Ground-state bootstrap of an anharmonic well in a magnetic field

A spinless particle of unit mass and charge moves in ℝ³, with ħ = 1, in a uniform field B = 2 along z. H = ½(p − A)² + V, with A = ½B(−y, x, 0) and
  V = −(x² + y² + z²) + (x² + y² + z²)² + 0.5x².
Bound the ground energy E₀ on both sides.

Bounds, including those on V and trial energies, are rounded outwards (lower ones down, upper ones up). Widths, growth factors and percentages come from the printed numbers, and keep two significant digits.

Expanded,
  H = 0.5p_x² + 0.5p_y² + 0.5p_z² − xp_y + yp_x + x⁴ + 2x²y² + 2x²z² + y⁴ + 2y²z² + z⁴ − 0.5y² − z².
Means are averaged over the symmetries z → −z; (x, y) → (−x, −y); y → −y with complex conjugation. The equations of motion are
  i[H, x] = p_x + y
  i[H, y] = p_y − x
  i[H, z] = p_z
  i[H, p_x] = p_y − 4x³ − 4xy² − 4xz²
  i[H, p_y] = −p_x − 4x²y − 4y³ − 4yz² + y
  i[H, p_z] = −4x²z − 4y²z − 4z³ + 2z
and stationarity gives
  O = xy: ⟨xp_y⟩ + ⟨yp_x⟩ − ⟨x²⟩ + ⟨y²⟩ = 0
  O = xp_x: ⟨p_x²⟩ + ⟨xp_y⟩ + ⟨yp_x⟩ − 4⟨x⁴⟩ − 4⟨x²y²⟩ − 4⟨x²z²⟩ = 0
  O = yp_y: ⟨p_y²⟩ − ⟨xp_y⟩ − ⟨yp_x⟩ − 4⟨x²y²⟩ − 4⟨y⁴⟩ − 4⟨y²z²⟩ + ⟨y²⟩ = 0
  O = zp_z: ⟨p_z²⟩ − 4⟨x²z²⟩ − 4⟨y²z²⟩ − 4⟨z⁴⟩ + 2⟨z²⟩ = 0
No operator lowers the ground energy, so ⟨O†[H, O]⟩ ≥ 0:
  O = x − iy: −⟨xp_y⟩ + ⟨yp_x⟩ + ⟨x²⟩ + ⟨y²⟩ + 1 ≥ 0
  O = p_x + ip_y: −⟨p_x²⟩ − ⟨p_y²⟩ + 4⟨x³p_y⟩ − 4⟨x²yp_x⟩ + 4⟨xy²p_y⟩ + 4⟨xz²p_y⟩ − 4⟨y³p_x⟩ − 4⟨yz²p_x⟩ + ⟨yp_x⟩ + 8⟨x²⟩ + 8⟨y²⟩ + 4⟨z²⟩ − 0.5 ≥ 0
  O = p_x − ip_y: ⟨p_x²⟩ + ⟨p_y²⟩ − 4⟨x³p_y⟩ + 4⟨x²yp_x⟩ − 4⟨xy²p_y⟩ − 4⟨xz²p_y⟩ + 4⟨y³p_x⟩ + 4⟨yz²p_x⟩ − ⟨yp_x⟩ + 8⟨x²⟩ + 8⟨y²⟩ + 4⟨z²⟩ − 0.5 ≥ 0
  O = p_x − ix: −⟨p_x²⟩ + ⟨xp_y⟩ − ⟨yp_x⟩ − 4⟨x⁴⟩ − 4⟨x²y²⟩ − 4⟨x²z²⟩ + 6⟨x²⟩ + 2⟨y²⟩ + 2⟨z²⟩ + 0.5 ≥ 0
  O = p_z − iz: −⟨p_z²⟩ − 4⟨x²z²⟩ − 4⟨y²z²⟩ − 4⟨z⁴⟩ + 2⟨x²⟩ + 2⟨y²⟩ + 8⟨z²⟩ − 0.5 ≥ 0
Products of x and p are Weyl-ordered.

The lowest Landau level and V ≥ −0.251, which a sum of squares proves, give E₀ ≥ 0.749. With mixed moments, H equals 1.54 + Σ v†Gv, where the positive pivots of G's Gaussian elimination show that it is a sum of squares:
  v = (x² + y² + z², 1), G = [1, −0.942; −0.942, 0.918], pivots ≈ 1.0, 0.031
    v†Gv = x⁴ + 2x²y² + 2x²z² + y⁴ + 2y²z² + z⁴ − 1.884x² − 1.884y² − 1.884z² + 0.918
  v = (p_y, ip_x, iy, x), G = [0.5, −0.278, −0.828, −0.5; −0.278, 0.5, 0.5, 0.967; −0.828, 0.5, 1.384, 0.908; −0.5, 0.967, 0.908, 1.884], pivots ≈ 0.50, 0.35, 0.0083, 0.0096
    v†Gv = 0.5p_x² + 0.5p_y² − xp_y + yp_x + 1.884x² + 1.384y² − 1.795
  v = (ip_z, z), G = [0.5, 0.663; 0.663, 0.884], pivots ≈ 0.50, 0.0049
    v†Gv = 0.5p_z² + 0.884z² − 0.663
So E₀ ≥ 1.54.

By themselves, squares O†O with O above weight 2 add nothing, since their leading terms can't cancel. They count in the rows that impose both ⟨O†O⟩ ≥ 0 and ⟨O†[H, O]⟩ ≥ 0. The weights are 1 for x, y and z and 2 for each momentum. The table has the least and greatest ⟨H⟩ that the constraints allow, for all O up to a weight, from exactly checked semidefinite duals. The width between them is relative to E₀ − min V ≈ 2.25.

constraints | free moments | lower | upper | width | seconds
squares only | 14 | 1.57 | none | — | 0.04
both, weight 2 | 13 | 1.57 | 2.54 | 0.43 | 0.09
both, weight 3 | 34 | 1.9997 | 2.083 | 0.037 | 0.2
both, weight 4 | 71 | 2.0044868 | 2.00476 | 1.2×10⁻⁴ | 1
both, weight 5 | 139 | 2.00449603 | 2.00449614 | 4.9×10⁻⁸ | 12

A trial state with 24 oscillator states a mode gives E₀ ≤ 2.00449605. With constraints left out at weight 4, each bound's distance from the opposite end of the best interval, [2.00449603, 2.00449605], grows by the factor in brackets:

restriction | lower | upper
momenta appear in no product | 1.975 (×3200) | 2.54 (×2000)
no product of two momenta | 2.00429 (×22) | 2.00523 (×2.8)
no O above weight 2 mixes variables | 1.958 (×5000) | 2.18 (×660)
⟨O†[H, O]⟩ ≥ 0 only to weight 3, stationarity kept | 1.9997 (×520) | 2.083 (×300)
⟨O†O⟩ only to weight 3 | 2.00353 (×100) | 2.018 (×51)

With ⟨H⟩ at most the trial state's energy, the constraints bound other means, beside uncertified values.

mean of | certified at weight 4 | an optimum with squares only
L = xp_y − yp_x | [0.002242, 0.002263] | 0.0071
x² + y² | [0.49264, 0.49271] | 0.56
x² − y² | [−0.03304, −0.03297] | −0.063
(x² + y²)² | [0.45272, 0.45280] | 0.40

The trial states (x + iy)ᵐ exp(−(x² + y²)/4v − z²/1.08) have energies
  m = 0: 0.25/v + 111149/270000 + 0.58v + 8v² ≤ 2.054 at v = 0.24
  m = 1: 0.5/v − 158851/270000 + 1.16v + 24v² ≤ 3.095 at v = 0.21
At B = 0, weight 4 and a trial state put the ground energy in [1.747237, 1.747244], so the diamagnetic shift is in [0.25725203, 0.25725905]. Keeping the zero-field state adds B²⟨x² + y²⟩/8 ≈ 0.2713, which is 5.5% above the shift's upper bound. In other fields, at weight 4:

B | E₀ | ⟨xp_y − yp_x⟩
1 | [1.81393, 1.81440] | [0.0010, 0.0012]
3 | [2.29498, 2.29519] | [0.0035, 0.0037]
4 | [2.65733, 2.65753] | [0.0051, 0.0053]